Ground-state conditions that use the Hamiltonian: 6 electrons in 7 orbitals of the molecule [NH2][Be][F] with its N–Be bond stretched to 2.50 Å

The molecule BeFH₂N (SMILES [NH2][Be][F]), with its N–Be bond stretched from 1.51 to 2.50 Å. It lies in the yz plane. Bond lengths in Å: Be–F 1.39. We keep 6 electrons in 7 atom-centred combinations of RHF/6-31G orbitals, and freeze the other 16. They are 1 = sp(Be→F), 2 = sp(F→Be), 3 = sp(N→Be), 4 = sp(Be→N), 5 = px(N), 6 = py(Be), 7 = px(Be).

H = Σ h_pq E_pq + ½ Σ (pq|rs)(E_pq E_rs − δ_qr E_ps), where E_pq = a_p†a_q + b_p†b_q, and a and b annihilate up and down electrons. Our bounds are for this finite model, defined by these rounded integrals, with h_pq = h_qp, (pq|rs) = (qp|rs) = (rs|pq) and all others zero. Repulsion integrals under 2 were replaced by their mean field. All energies are in millihartree.
h11 = −1504, h22 = −2873, h33 = −2667, h44 = −1744, h55 = −2227, h66 = −1472, h77 = −1472, h12 = −554, h13 = 59, h14 = −23, h23 = −24, h24 = 68, h34 = −155, h57 = −6
(11|11) = 393, (11|22) = 448, (11|33) = 187, (11|44) = 288, (11|55) = 163, (11|66) = 338, (11|77) = 337, (22|22) = 1117, (22|33) = 165, (22|44) = 255, (22|55) = 145, (22|66) = 359, (22|77) = 356, (33|33) = 829, (33|44) = 335, (33|55) = 624, (33|66) = 223, (33|77) = 223, (44|44) = 420, (44|55) = 284, (44|66) = 336, (44|77) = 336, (55|55) = 636, (55|66) = 192, (55|77) = 194, (66|66) = 366, (66|77) = 328, (77|77) = 364
(12|12) = 14, (13|13) = 2, (14|14) = 10, (16|16) = 37, (17|17) = 37, (24|24) = 4, (26|26) = 11, (27|27) = 10, (34|34) = 7, (35|35) = 84, (45|45) = 7, (46|46) = 50, (47|47) = 51, (67|67) = 19
(11|12) = 31, (11|13) = 8, (11|14) = 8, (11|23) = 2, (11|24) = −13, (11|34) = −6, (11|57) = −8, (22|12) = 32, (22|13) = 15, (22|14) = 4, (22|23) = −3, (22|24) = −48, (22|34) = −7, (22|57) = −12, (33|13) = −12, (33|14) = −26, (33|23) = −6, (33|24) = 16, (33|34) = −11, (33|57) = −2, (44|12) = 7, (44|13) = −6, (44|14) = −21, (44|23) = 2, (44|24) = 13, (55|13) = −8, (55|14) = −18, (55|23) = −5, (55|24) = 12, (55|34) = −4, (55|57) = −3, (66|12) = 15, (66|13) = 2, (66|14) = 5, (66|23) = 2, (66|24) = −3, (66|34) = −5, (66|57) = −5, (77|12) = 15, (77|13) = 2, (77|14) = 5, (77|23) = 2, (77|24) = −3, (77|34) = −5, (77|57) = −6
(12|13) = 2, (12|24) = −3, (13|14) = 2, (13|24) = −2, (13|34) = −2, (14|24) = −3, (14|34) = −2, (15|17) = −3, (15|35) = −2, (15|47) = −3, (16|26) = −5, (16|46) = 26, (17|27) = −5, (17|47) = 26, (26|46) = −2, (27|47) = −2, (34|57) = 2, (35|45) = 13, (35|47) = 10, (36|46) = −3, (37|47) = −2, (45|47) = 4

We want to raise a lower bound on the energy E of the lowest singlet by using that it is an eigenstate, and not just any state. The variational 2-RDM (two-electron reduced density matrix) lower bound, or bootstrap, is a semidefinite program. Its unknowns are the one- and two-body moments (expectation values), and it minimizes ⟨H⟩ under conditions that the true state meets. The moments that it finds, the minimizer, need not be those of any state. They can be taken real, and averaged over spin rotations and the changes of orbitals' signs that leave H unchanged. They obey the sum rules ⟨N⟩ = 6, ⟨E_pq N⟩ = 6⟨E_pq⟩ and ⟨S²⟩ = 0, with ⟨b_p†a_q S₊⟩ = 0 since S₊ = Σ a_p†b_p annihilates a singlet. The usual conditions are ⟨O†O⟩ ≥ 0 for every O that removes two electrons (the P condition), adds two (Q) or moves one (G), and each splits into a singlet and a triplet block by the spin of O. We first tried the removal, attachment and spin-flip conditions below on top of P, Q and G, with thresholds just under the exact ones, but together they closed under 1% of the gap. So, to give them more to do, we start with Q alone. At each step we try further conditions, going on to larger ones, up to a limit, if none gains much. We shortlist them by their results, and from that list keep the cheapest that gains at least two thirds as much as the best.

For orbital 1, say, n1 = E11, m1 = 2 − n1, q1 = n1 − 1, S1 is its spin, and z1, s1 and d1 project on zero, single and double occupation. A configuration lists the number of electrons in each orbital. The upper bound comes from a trial state, here the lowest singlet eigenvector, at −10206.195. Its main configurations, with their weights rounded down, are 0211200 32.8%, 0220200 27.7%, 1111200 14.3%, 1120200 12.4%, 0220101 3.2%, 0202200 2.6%. Numbers are computed in floating point unless they are called proved. Proved bounds are rounded outwards. Unproved energies and gains can be off by 1 in their last digit, as we round them so that they add up. Working uses the printed numbers, an expectation value given without working uses the unrounded moments, and a 0 may be a small number rounded.

Erdahl's T1 condition is ⟨O†O + OO†⟩ ≥ 0 for any sum O of products of three annihilators. The three-body terms cancel.
If O takes the state into sectors whose energies are all at least E + Δ, then ⟨O†[H, O]⟩ ≥ Δ⟨O†O⟩. With O a combination of single annihilators (removal) or creators (attachment), this is a matrix condition on the two-body moments, as in the extended Koopmans theorem. For spin flips, O is a combination of the a_p†b_q, and we add the same inequality for O†, which cancels the three-body terms.

We need proved thresholds Δ. The trial state proves E ≤ −10206.195, and P, Q, G and all of T1 prove these bounds on the neighbouring sectors, all rounded outwards.
Removing an electron gives a doublet, at least −9920.903. So removal energies are at least −9920.903 − (−10206.195) ≥ 285.
Adding an electron gives a doublet, at least −10117.233. So attachment energies are at least −10117.233 − (−10206.195) ≥ 88.
Flipping a spin gives a triplet, at least −10142.153. So spin-flip energies are at least −10142.153 − (−10206.195) ≥ 64.

Step 1. Q alone gives −12136.256, which leaves a gap of 1930.061. We show a few of the moments, rounded, in units of 10⁻³. We mostly pick ones that differ a lot from the trial state's, or that a test below depends on.
moment | meaning | trial state | minimizer
d1 | sp(Be→F) doubly occupied | 21 | −1829
s3 | sp(N→Be) singly occupied | 501 | 1603
s4 | sp(Be→N) singly occupied | 501 | 2030
n1q4 | electrons in sp(Be→F) times excess electrons in sp(Be→N) | −147 | 5842
n6n7 | electrons in py(Be) times electrons in px(Be) | 0 | 3623
S1·S4 | spin correlation of sp(Be→F) and sp(Be→N) | −1 | −1169
E12 | an electron from sp(F→Be) to sp(Be→F) | 750 | 1701
Against the trial state, the minimizer changes the terms of H that move no electrons by −609.80. Among the others, it saves most on moving an electron from sp(F→Be) to sp(Be→F) (−725.23), then an electron from sp(N→Be) to sp(Be→N) (−354.80).

The largest Δ at which each condition holds in the trial state is 288 for removal, 98 for attachment and 69 for spin flips, and in the minimizer 59, 496 and 12. That leaves out the eigenvectors of the right-hand side's matrix with eigenvalues under 0.0001.

At each step we search separately for broken removal, attachment and spin-flip inequalities, and reserve up to two numbered tests for them in this step, and up to one in each later step, even if other kinds of test promise more. To find the other numbered tests, we scan thousands of simple inequalities at the minimizer, and pick a few that it breaks, favouring short ones with a large estimated gain.

(1) This tests the energy of flipping a spin in sp(N→Be) and sp(Be→N), with O = a3†b3 + a4†b4. We write out the commutator's largest terms, with the moments as plain numbers, and add the others last.
⟨[O†, [H, O]]⟩ = ⟨(80/3) S1·S4 − 26 E71E74 − 26 E61E64 + 26 E14q3 − 21 E14m4 + 4 E12q4 − (8/3) E43n1 + …⟩ = (80/3)(−1.1691) − 26(−0.9748) − 26(−0.9625) + 26(0.9462) − 21(−1.0534) + 4(−5.1746) − (8/3)(−5.9059) + 44.15 ≈ 105.12
⟨O†O + OO†⟩ = ⟨s3 + s4 + (8/3) S3·S4⟩ = 3.6377
With Δ = 64, ⟨[O†, [H, O]]⟩ − Δ⟨O†O + OO†⟩ = 105.12 − 64(3.6377) ≈ −127.69, which is impossible. The trial state gives 2.79.

(2) This tests the energy of removing an electron from py(Be), with O = b6.
⟨O†[H, O]⟩ = ⟨−159.25 n6n7 − 155.5 q4n6 − 366 d6 + 176.75 m2n6 − 159.75 n1n6 − 76.5 n6 − 111.5 q3n6 + …⟩ = −159.25(3.6228) − 155.5(−2.598) − 366(1.0231) + 176.75(1.9589) − 159.75(−1.782) − 76.5(1.9075) − 111.5(−1.2311) + (−18.92) ≈ 55.94
⟨O†O⟩ = ⟨½ n6⟩ = 0.9538
With Δ = 285, ⟨O†[H, O]⟩ − Δ⟨O†O⟩ = 55.94 − 285(0.9538) ≈ −215.89, which is impossible. The trial state gives 0.07.

(3) An odd number of electrons in sp(F→Be) and px(Be) leaves a net spin. With Y = 2 n1 − m2 + n7 + 1 and T = S2 − S7, Y + 2Tz is odd, so its square is at least 1, and averaging over rotations gives 3Y² + 4T² ≥ 3.
⟨Y²⟩ = ⟨1 + 8 n1 − m2 + 3 n7 + 8 d1 + 2 z2 + 2 d7 − 4 n1m2 + 4 n1n7 − 2 m2n7⟩ = 1000 + 8(−896) − 1002 + 3(1904) + 8(−1829) + 2(10) + 2(1022) − 4(1924) + 4(−1777) − 2(1956) = −32742
⟨T²⟩ = ⟨¾ s2 + ¾ s7 − 2 S2·S7⟩ = ¾(982) + ¾(−141) − 2(12) ≈ 607
⟨3Y² + 4T² − 3⟩ = 3(−32742) + 4(607) − 3000 = −98798, which is impossible. The trial state gives 5075.

We can ask that a few orbitals have a positive reduced density matrix, with only the electron numbers and spins that the other orbitals can complete. Its higher moments are new unknowns, shared with any other condition on those orbitals.
A condition's cost is its number of Lagrange multipliers: one for an equation or inequality, and r(r + 1)/2 for each spin block with r rows, which makes 3724 for P, Q and G. Its least eigenvalue is that of its matrix at the current minimizer, in the moments' units, with a row for each distinct product of operators. Its gain is the rise in the bound when we add it and solve again. A density matrix has a row for each allowed state. Higher moments are chosen to make the least eigenvalue as large as possible, even where kept conditions share them.
To search for good orbitals for a type of condition, we estimate the gains of many choices, solve with up to three of the most promising, and list the best. Other candidates may just take the orbitals of a numbered test. In all we solve with 15 conditions, and list 12. From a long list like this one we also drop some at random, but never the best of all.
condition | cost | least eigenvalue | gain
(1) alone | 1 | – | 44.458
(3) alone | 1 | – | 631.478
(2) alone | 1 | – | 202.228
removal energies ≥ 285 | 28 | – | 380.841
attachment energies ≥ 88 | 28 | – | 0.000
(3) for every choice of orbitals | 105 | – | 895.482
triplet P | 231 | −999 | 1085.041
density matrices of {1,2,7}, {1,3,4} and {3,4,5} | 315 | −536 | 1522.638
singlet P | 406 | −2903 | 1728.228
spin-flip energies ≥ 64 | 1225 | – | 225.575
singlet G | 1225 | −11494 | 1924.744
triplet G | 1225 | −5784 | 1864.673
We keep the density matrices of {1,2,7}, {1,3,4} and {3,4,5}, and the gap falls to 407.423.

Step 2.
moment | meaning | trial state | minimizer
d6 | py(Be) doubly occupied | 0 | 1007
m5 | holes in px(N) | 68 | 496
S3·S5 | spin correlation of sp(N→Be) and px(N) | 1 | −19
S4·S6 | spin correlation of sp(Be→N) and py(Be) | 0 | 679
E14 | an electron from sp(Be→N) to sp(Be→F) | −31 | 324

(4) This tests the energy of flipping a spin in px(N), with O = a5†b5.
⟨[O†, [H, O]]⟩ = ⟨35 E75 + 224 S3·S5 + (56/3) S4·S5 − (104/3) E45E53 − 4 E45E74 + 3 E15E71 + (52/3) E43m5 + …⟩ = 35(0.3428) + 224(−0.0188) + (56/3)(−0.1973) − (104/3)(−0.0679) − 4(−0.5619) + 3(0.6631) + (52/3)(0.1059) + (−0.51) ≈ 12.02
⟨O†O + OO†⟩ = ⟨m5 − 2 z5⟩ = 0.4953
With Δ = 64, ⟨[O†, [H, O]]⟩ − Δ⟨O†O + OO†⟩ = 12.02 − 64(0.4953) ≈ −19.68, which is impossible. The trial state gives 8.64. Mixing in 19.68/28.32 ≈ 69% of the trial state would repair it, so alone it can close at most that much of the gap.

(5) The spin of sp(Be→N) can couple to py(Be) only while that holds one electron, and S4·S6 is −¾ in a singlet and ¼ in a triplet. So S4·S6 ≤ ¼ s6.
⟨¼ s6 − S4·S6⟩ = ¼(−2284) − 679 = −1250, which is impossible. The trial state gives 0.

Three sets in braces give the orbitals for each of O's three factors. The stability condition is ⟨[O†, [H, O]]⟩ ≥ 0 for every combination O of the E_pq, which keeps N and S and so can't lower the energy.
We solve with 14 conditions, and list 12.
condition | cost | least eigenvalue | gain
(4) alone | 1 | – | 31.449
density matrix of {4,6} | 15 | −625 | 43.436
removal energies ≥ 285 | 28 | – | 4.557
attachment energies ≥ 88 | 28 | – | 0.509
triplet P | 231 | −542 | 88.894
density matrices of {1,2,6}, {1,6,7} and {5,6,7} | 315 | −166 | 214.529
singlet P | 406 | −1082 | 393.088
T1 on {1,2}{2,3,6}{1,2,4,6} | 423 | −1038 | 209.076
triplet G | 1225 | −1633 | 400.858
singlet G | 1225 | −1892 | 404.168
spin-flip energies ≥ 64 | 1225 | – | 117.244
stability condition | 1225 | – | 0.570
The last addition has cut the gain of removal energies ≥ 285 from 380.841 to 4.557. We keep singlet P, and the gap falls to 14.335.

Step 3.
moment | meaning | trial state | minimizer
m2n6 | holes in sp(F→Be) times electrons in py(Be) | 0 | 213
q4n7 | excess electrons in sp(Be→N) times electrons in px(Be) | −48 | −557
S4·S7 | spin correlation of sp(Be→N) and px(Be) | 1 | −119
E75 | an electron from px(N) to px(Be) | 342 | 415
E64E16 | electrons from sp(Be→N) to py(Be) and from py(Be) to sp(Be→F) | 0 | 553

(6) This tests the energy of flipping a spin in sp(Be→F), sp(F→Be) and py(Be), with O = 2 a1†b6 − a2†b6.
⟨[O†, [H, O]]⟩ = ⟨(2587/6) E12 − 614 n1 − 185 + 445 m2 − 805 E12m2 + 189.25 n1m2 − 342.25 m2n6 + …⟩ = (2587/6)(0.7581) − 614(0.3662) − 185 + 445(0.3635) − 805(0.1045) + 189.25(0.3975) − 342.25(0.2127) + (−67.47) ≈ −70.38
⟨O†O + OO†⟩ = ⟨1 + 2 n1 − ½ m2 + (3/2) n6 − 2 n1n6 + ½ m2n6 + (8/3) S1·S6 + ⅔ S2·S6 − 2 E12 + (8/3) E12n6 + (4/3) E62E16⟩ = 0.7064
With Δ = 64, ⟨[O†, [H, O]]⟩ − Δ⟨O†O + OO†⟩ = −70.38 − 64(0.7064) ≈ −115.59, which is impossible. The trial state gives 25.84. So alone it can close at most 115.59/141.43 ≈ 82% of the gap.

(7) X = m2 − 2 n6 takes integer values, so X² ≥ X.
⟨X⟩ = ⟨m2 − 2 n6⟩ = 363 − 2(8) = 347
⟨X²⟩ = ⟨m2 + 4 n6 + 2 z2 + 8 d6 − 4 m2n6⟩ = 363 + 4(8) + 2(17) + 8(3) − 4(213) = −399
⟨½X(X − 1)⟩ = ½(−399) − ½(347) = −373, which is impossible. The trial state gives 21.5.

condition | cost | least eigenvalue | gain
(6) alone | 1 | – | 0.401
(7) alone | 1 | – | 4.172
T1 on {2}{2}{6} | 1 | −85 | 3.416
removal energies ≥ 285 | 28 | – | 2.067
attachment energies ≥ 88 | 28 | – | 0.000
(7) for every choice of orbitals | 42 | – | 4.570
triplet P | 231 | −363 | 10.071
density matrices of {1,2,6}, {2,3,4} and {2,5,6} | 315 | −11 | 6.077
triplet G | 1225 | −318 | 10.758
spin-flip energies ≥ 64 | 1225 | – | 4.670
singlet G | 1225 | −983 | 13.119
We keep triplet P, and the gap falls to 4.264.

Step 4. The unit is now 10⁻⁴.
moment | meaning | trial state | minimizer
d6 | py(Be) doubly occupied | 0 | 14
m5 | holes in px(N) | 679 | 869
m2q4 | holes in sp(F→Be) times excess electrons in sp(Be→N) | −1461 | −1919
S5·S6 | spin correlation of px(N) and py(Be) | 0 | −19
E75 | an electron from px(N) to px(Be) | 3423 | 3791
Against the trial state, the minimizer changes the terms of H that move no electrons by −0.08. Among the others, it saves most on moving an electron from px(N) to px(Be) (−2.78), then an electron from sp(F→Be) to sp(Be→N) (−2.44), then an electron from sp(F→Be) to sp(N→Be) (−0.88).

(8) W = 2 S5·S6 + S3·S6 vanishes unless py(Be) has an unpaired electron. If only orbital 5 has one too, W ≥ −3/2, and if only 3 has, W ≥ −¾. If both have, W is ¾ in the quartet and −¾ ± ½√3 in the doublets. So, rounding down, W ≥ −(13/8) s6.
⟨(13/8) s6 + 2 S5·S6 + S3·S6⟩ = (13/8)(3) + 2(−19) + 4 ≈ −29.1, which is impossible. The trial state gives 0.

(9) The spin of py(Be) can't pair fully with sp(N→Be) and px(N) at once. They have spin j ≤ 1, and its product with a spin ½ is at least −(j + 1)/2. So S6·(S3 + S5) ≥ −s6.
⟨s6 + S3·S6 + S5·S6⟩ = 3 + 4 + (−19) = −12, which is impossible. The trial state gives 0.

We solve with 11 conditions, and list 10.
condition | cost | least eigenvalue | gain
(8) alone | 1 | – | 0.153
(9) alone | 1 | – | 0.122
removal energies ≥ 285 | 28 | – | 0.001
attachment energies ≥ 88 | 28 | – | 0.000
density matrix of {3,5,6} | 105 | −0.77 | 0.171
density matrices of {1,2,3}, {1,2,4} and {4,5,7} | 315 | −8.2 | 1.988
T1 on {1,3}{5,7}{1,2,3,4} | 355 | −79 | 2.113
triplet G | 1225 | −26 | 0.982
spin-flip energies ≥ 64 | 1225 | – | 0.010
singlet G | 1225 | −291 | 3.118
We keep T1 on {1,3}{5,7}{1,2,3,4}, and the gap falls to 2.151.

Step 5.
moment | meaning | trial state | minimizer
m5 | holes in px(N) | 679 | 793
m5n7 | holes in px(N) times electrons in px(Be) | 678 | 762
n1q3 | electrons in sp(Be→F) times excess electrons in sp(N→Be) | 1463 | 1819
n1q4 | electrons in sp(Be→F) times excess electrons in sp(Be→N) | −1468 | −1824
E75 | an electron from px(N) to px(Be) | 3423 | 3598

(10) This tests the energy of flipping a spin in px(N), py(Be) and px(Be), with O = −a5†b5 + a6†b6 − a7†b7.
⟨[O†, [H, O]]⟩ = ⟨−(40/3) E34E75 − (80/3) E74E35 − (16/3) E75 − (16/3) E75q4 − (104/3) E45E53 − (32/3) E45E74 + (52/3) E43m5 + …⟩ = −(40/3)(0.3804) − (80/3)(−0.1847) − (16/3)(0.3598) − (16/3)(−0.2142) − (104/3)(0.0287) − (32/3)(−0.0849) + (52/3)(0.0512) + 0.65 ≈ 0.52
⟨O†O + OO†⟩ = ⟨m5 + n6 + n7 − 2 z5 − 2 d6 − 2 d7 − (8/3) S5·S6 + (8/3) S5·S7 − (8/3) S6·S7⟩ = 0.0184
With Δ = 64, ⟨[O†, [H, O]]⟩ − Δ⟨O†O + OO†⟩ = 0.52 − 64(0.0184) ≈ −0.66, which is impossible. The trial state gives 0.32. So alone it can close at most 0.66/0.98 ≈ 67% of the gap.

(11) X = m5 − n7, or 2 less the electrons in px(N) and px(Be), takes integer values, so X² ≥ X.
⟨X⟩ = ⟨m5 − n7⟩ = 793 − 738 = 55
⟨X²⟩ = ⟨m5 + n7 + 2 z5 + 2 d7 − 2 m5n7⟩ = 793 + 738 + 2(4) + 2(6) − 2(762) = 27
⟨½X(X − 1)⟩ = ½(27) − ½(55) = −14, which is impossible. The trial state gives 4.7. So alone it can close at most 14/18.7 ≈ 75% of the gap.

We solve with 10 conditions, and list 9.
condition | cost | least eigenvalue | gain
(11) alone | 1 | – | 0.053
(10) alone | 1 | – | 0.089
attachment energies ≥ 88 | 28 | – | 0.000
removal energies ≥ 285 | 28 | – | 0.000
T1 on {1,2}{4,6}{1,2,3} | 157 | −21 | 0.865
density matrices of {1,5,6}, {4,5,6} and {5,6,7} | 315 | −0.96 | 0.232
triplet G | 1225 | −16 | 0.492
singlet G | 1225 | −139 | 1.487
spin-flip energies ≥ 64 | 1225 | – | 0.103
The last addition has raised the gain of spin-flip energies ≥ 64 from 0.010 to 0.103. We keep singlet G, and the gap falls to 0.664.

How much does the threshold matter? The least removal energy, from the sectors' lowest eigenvalues, is 285.4. We impose the removal condition with several thresholds, valid or not.
Δ | bound at the start | with our other additions
185 | −11985.178 | −10206.859
285 | −11755.415 | −10206.859
293 | −11739.630 | −10206.856
318 | −11693.025 | −10206.580
388 | −11579.031 | −10195.098
From Δ = 388 on, a result lies above the trial state's −10206.195. So a threshold that is only guessed can give a false bound.

T2 is like T1, but for products of a creator followed by two annihilators. T2′ extends T2 by letting each of its two squares add its own single annihilators, on any of the same orbitals, to O.
Our five additions cost 2532. Leaving out each addition in turn would lose 0.250, 1.790, 0.031, 0.482 and 1.487. For comparison, P, Q and G leave 0.836 alone, or 0.008 with all of T2′.

For the conditions that we kept, the Lagrange multipliers write H as a constant plus terms with nonnegative expectation values (a sum-of-squares certificate, too long to print). Rounding them and the trial state, checking in exact arithmetic and rounding the result outwards proves −10206.859 ≤ E ≤ −10206.195.
Evaluating the certificate in the trial state shows where the remaining gap is, rounded so as to add up: 0.129 in Q, 0.085 in the density matrices of {1,2,7}, {1,3,4} and {3,4,5}, 0.184 in singlet P, 0.026 in triplet P, 0.064 in T1 on {1,3}{5,7}{1,2,3,4} and 0.176 in singlet G.